The anatomy of a DQG certificate for methanethiol (CH₃SH), (8e, 8o)

The model geometry is Cs, with these bond lengths in Å: C–S 1.81; C–H1, C–H3 1.09; C–H2 1.09; S–H4 1.35. Angles: H2–C–S 106°, H1–C–S 112°, H4–S–C 97°. Dihedrals: H1–C–S–H4 62°, H2–C–S–H4 180°. H is the Coulomb Hamiltonian of 8 electrons in the 8 natural orbitals of a ¹A′ CASSCF/cc-pVDZ solution, with 9 inner orbitals (7 a′, 2 a″) kept full. This finite model is defined by its integrals in double precision, and its lower bounds say nothing about the continuum.

Orbitals (Cs labels; main atomic weights):
1 (a′): σ(C–H); C 2s 38%, H1/H3 1s 30%, H2 1s 16%
2 (a′): σ(C–H2, S–H4); C 2p 44%, H2 1s 18%, S 3p 17%
3 (a″): σ(C–H1, C–H3); C 2p 55%, H1/H3 1s 44%
4 (a′): σ(S–H4); S 3p 38%, H4 1s 33%
5 (a′): σ*(S–H4); H4 1s 49%, S 3p 36%
6 (a′): σ*(C–H2); C 2p 36%, H2 1s 28%
7 (a″): σ*(C–H1, C–H3); H1/H3 1s 53%, C 2p 38%
8 (a′): σ*(C–H); C 2s 36%, H1/H3 1s 29%, H2 1s 22%

The determinant Φ with occupations |22220000⟩ lies at −437.7246 hartree. E is H's lowest singlet eigenvalue, in millihartree (mEh) from there, and −E will be called the correlation energy. Which spin and symmetry blocks of the D, Q and G conditions carry the lower bound, and which squares hold its slack?

Energy bounds are rounded outwards (lower ones down, upper ones up). The gaps and percentages that follow come from the printed numbers, except the channels' shares in Φ and Ψ, which are rounded to add up to 100%.

⟨H⟩ is linear in the one- and two-electron density matrices (the moments), so its minimum under conditions that every state obeys is a lower bound, here certified in interval arithmetic. The minimizing moments are called the optimum. With annihilators a, occupations n = a†a and their total N, ⟨B†B⟩ ≥ 0 for any linear combination B of monomials aa (D), a†a† (Q) or a†a (G). For aaa (T1) or a†aa (T2), the three-electron terms cancel in ⟨B†B + BB†⟩ ≥ 0. T2′ is ⟨B†B + CC†⟩ ≥ 0, where C is of type a†aa and B adds single annihilators to it. The moments are spin-invariant, and obey the sum rules ⟨X(N − 8)⟩ = ⟨XS_z⟩ = 0 for X = 1 or a†a. So the 8 electrons form 10 singlet and 18 triplet pairs, as do the 8 holes. The singlet operators are P(p,q) = (a_p↑a_q↓ + a_q↑a_p↓)/√2, P(p,p) = a_p↑a_p↓ and C(p,q) = (a†_p↑a_q↑ + a†_p↓a_q↓)/√2, and the triplets are represented by R(p,q) = a_p↑a_q↑ and M(p,q) = a†_p↑a_q↓. Each condition thus splits into a singlet and a triplet channel, which are matrices with a row for each operator.

Full CI (924 ¹A′ functions) gives a state Ψ with the leading weights |22220000⟩ 0.960, |22202000⟩ 0.0066, |12120011⟩ 0.0045, |22020020⟩ 0.0041, |21212000⟩ 0.0034, |11220101⟩ 0.0033 and occupations 1.984, 1.980, 1.979, 1.976, 0.023, 0.019, 0.019, 0.019. Ψ proves E ≤ −72.7093 and is numerically exact, so a lower bound's gap to that is its own slack. DQG gives E ≥ −76.87 in 0.5 s, a gap of 4.1607 mEh, or 5.7% of the correlation energy.

The multipliers found write H − L = Σ w B†B, with L the bound and w ≥ 0 in mEh, up to the sum rules and the spin average. So in Φ the squares add up to −L = 76.87 mEh. These are the largest, with the leading terms of each normalized B (all such details are uncertified).
block | terms of B that annihilate Φ | its other terms | w | ⟨B†B⟩ in Φ | product
G singlet A′ | 0.44 C(5,5) + 0.38 C(1,8) + 0.35 C(3,7) + … | 0.30 C(4,4) − 0.17 C(1,1) − 0.14 C(3,3) + 0.06 C(7,3) + 0.06 C(8,1) + … | 1534 | 0.011 | 16.9
G singlet A′ | 0.44 C(1,8) + 0.41 C(3,7) − 0.39 C(2,6) + … | −0.23 C(4,4) + 0.12 C(3,3) + 0.11 C(1,1) + 0.07 C(7,3) + 0.07 C(8,1) + … | 1014 | 0.016 | 16.2
G singlet A′ | 0.72 C(4,5) − 0.50 C(2,5) − 0.22 C(4,6) + … | −0.10 C(4,4) + 0.08 C(5,4) + 0.06 C(3,3) + 0.06 C(1,1) − 0.05 C(5,2) + … | 762 | 0.0099 | 7.54
G triplet A′ | 0.45 M(1,8) + 0.44 M(3,7) − 0.40 M(2,6) + … | −0.06 M(7,3) + 0.05 M(6,2) − 0.05 M(8,1) + 0.03 M(6,4) + 0.02 M(5,4) + … | 645 | 0.0096 | 6.19
That is 61% of the sum.

In Ψ they add up to the gap, and the bound would be exact if every B annihilated Ψ. These are the largest there.
block | terms of B that annihilate Φ | its other terms | w | ⟨B†B⟩ in Ψ | product
G singlet A″ | 0.52 C(6,7) − 0.46 C(7,6) − 0.46 C(2,3) + … | none above 0.01 | 178 | 0.0022 | 0.392
G singlet A′ | 0.55 C(2,6) + 0.55 C(3,7) − 0.38 C(1,6) + … | −0.12 C(3,3) + 0.09 C(2,2) − 0.03 C(6,1) + 0.02 C(4,4) + … | 202 | 0.0013 | 0.263
G singlet A″ | 0.55 C(3,6) − 0.47 C(2,7) − 0.38 C(1,7) + … | −0.03 C(7,1) − 0.01 C(7,2) + 0.01 C(8,3) + … | 195 | 0.0012 | 0.234
G singlet A″ | 0.50 C(1,7) + 0.47 C(3,8) − 0.44 C(1,3) + … | 0.03 C(8,3) + 0.02 C(7,1) + 0.02 C(6,3) + … | 727 | 0.00033 | 0.240
That is 27% of the sum.

Each channel's share of those two sums, over all its squares before rounding, and the bound without it:
channel | rows | in Φ | in Ψ | E ≥ without it | factor on the gap
D singlet | 36 | 7% | 5% | −78.29 | ×1.34
D triplet | 28 | < 1% | 12% | −76.95 | ×1.02
Q singlet | 36 | 7% | 8% | −78.58 | ×1.41
Q triplet | 28 | < 1% | 1% | −76.88 | ×1.00
G singlet | 64 | 63% | 55% | −247.7 | ×42.1
G triplet | 64 | 23% | 19% | −83.25 | ×2.53

Without the G singlet, the optimum violates G, for example on orbitals 1 [σ(C–H)], 3 [σ(C–H1, C–H3)], 7 [σ*(C–H1, C–H3)] and 8 [σ*(C–H)]. Take B₁ = a†₇↓a₃↓, B₂ = a†₃↑a₇↑ and B₃ = a†₁↑a₈↑.
rounded mean of | Ψ | optimum
B₁†B₁ = n₃↓(1−n₇↓) = n₃↓ − n₃↓n₇↓ | 0.988 | 0.963
B₂†B₂ = (1−n₃↑)n₇↑ = n₇↑ − n₃↑n₇↑ | 0.008 | 0.037
B₃†B₃ = (1−n₁↑)n₈↑ = n₈↑ − n₁↑n₈↑ | 0.005 | 0.037
B₁†B₂ = a†₃↓a₇↓a†₃↑a₇↑ = a†₃↑a†₃↓a₇↓a₇↑ | −0.065 | −0.188
B₁†B₃ = a†₃↓a₇↓a†₁↑a₈↑ = −a†₁↑a†₃↓a₈↑a₇↓ | −0.039 | −0.188
B₂†B₃ = a†₇↑a₃↑a†₁↑a₈↑ = −a†₁↑a†₇↑a₈↑a₃↑ | 0.006 | 0.000
For B = B₁ + 2B₂ + 2B₃, the last column gives ⟨B†B⟩ = 0.963 + 4×0.037 + 4×0.037 − 4×0.188 − 4×0.188 + 8×0.000 = −0.245, against 0.672 in Ψ.

Without the G triplet, the optimum violates G, for example on orbitals 1 [σ(C–H)], 3 [σ(C–H1, C–H3)], 7 [σ*(C–H1, C–H3)] and 8 [σ*(C–H)]. Take B₁ = a†₈↑a₁↓, B₂ = a†₇↑a₃↓ and B₃ = a†₃↑a₇↓.
rounded mean of | Ψ | optimum
B₁†B₁ = n₁↓(1−n₈↑) = n₁↓ − n₁↓n₈↑ | 0.9862 | 0.9874
B₂†B₂ = n₃↓(1−n₇↑) = n₃↓ − n₃↓n₇↑ | 0.9854 | 0.9858
B₃†B₃ = (1−n₃↑)n₇↓ = n₇↓ − n₃↑n₇↓ | 0.0057 | 0.0086
B₁†B₂ = a†₁↓a₈↑a†₇↑a₃↓ = −a†₁↓a†₇↑a₈↑a₃↓ | 0.0033 | 0.0017
B₁†B₃ = a†₁↓a₈↑a†₃↑a₇↓ = −a†₁↓a†₃↑a₈↑a₇↓ | 0.0255 | 0.0494
B₂†B₃ = a†₃↓a₇↑a†₃↑a₇↓ = −a†₃↑a†₃↓a₇↓a₇↑ | 0.0651 | 0.0957
For B = B₁ + B₂ − 13B₃, the last column gives ⟨B†B⟩ = 0.9874 + 0.9858 + 169×0.0086 + 2×0.0017 − 26×0.0494 − 26×0.0957 = −0.3426, against 0.5859 in Ψ.

Without the Q singlet, the optimum violates Q, for example on orbitals 1 [σ(C–H)] and 8 [σ*(C–H)]. Take B₁ = a†₈↑a†₈↓ and B₂ = a†₁↑a†₁↓.
rounded mean of | Ψ | optimum
B₁†B₁ = (1−n₈↑)(1−n₈↓) = 1 − n₈↑ − n₈↓ + n₈↑n₈↓ | 0.9850 | 0.9865
B₂†B₂ = (1−n₁↑)(1−n₁↓) = 1 − n₁↑ − n₁↓ + n₁↑n₁↓ | 0.0027 | 0.0006
B₁†B₂ = a₈↓a₈↑a†₁↑a†₁↓ = a†₁↑a†₁↓a₈↓a₈↑ | −0.0438 | −0.0550
In the last column the cross term's size exceeds the Cauchy–Schwarz limit √(0.9865×0.0006) = 0.0243. For B = B₁ + 12B₂, ⟨B†B⟩ = 0.9865 + 144×0.0006 − 24×0.0550 = −0.2471, against 0.3226 in Ψ.

Without the D singlet, the optimum violates D, for example on orbitals 1 [σ(C–H)] and 8 [σ*(C–H)]. Take B₁ = a₁↓a₁↑ and B₂ = a₈↓a₈↑.
rounded mean of | Ψ | optimum
B₁†B₁ = n₁↑n₁↓ | 0.9869 | 0.9874
B₂†B₂ = n₈↑n₈↓ | 0.0038 | 0.0007
B₁†B₂ = a†₁↑a†₁↓a₈↓a₈↑ | −0.0438 | −0.0570
In the last column the cross term's size exceeds the Cauchy–Schwarz limit √(0.9874×0.0007) = 0.0263. For B = B₁ + 12B₂, ⟨B†B⟩ = 0.9874 + 144×0.0007 − 24×0.0570 = −0.2798, against 0.4829 in Ψ.

Dropping a single symmetry block of G gives these lower bounds, and factors on the gap.
symmetry | rows | singlet | triplet
A′ | 40 | −247.6 (×42.0) | −83.01 (×2.48)
A″ | 24 | −83.55 (×2.61) | −77.31 (×1.11)

Adding three-index channels to DQG, one at a time:
added | rows | E ≥ | gap closed | seconds
T1 doublet | 168 | −73.490 | 81% | 1.0
T1 quartet | 56 | −76.21 | 16% | 0.6
T2′ doublet | 520 | −72.7911 | 98% | 5.4
T2′ quartet | 224 | −73.603 | 79% | 1.1
all four | 968 | −72.7909 | 98% | 8.5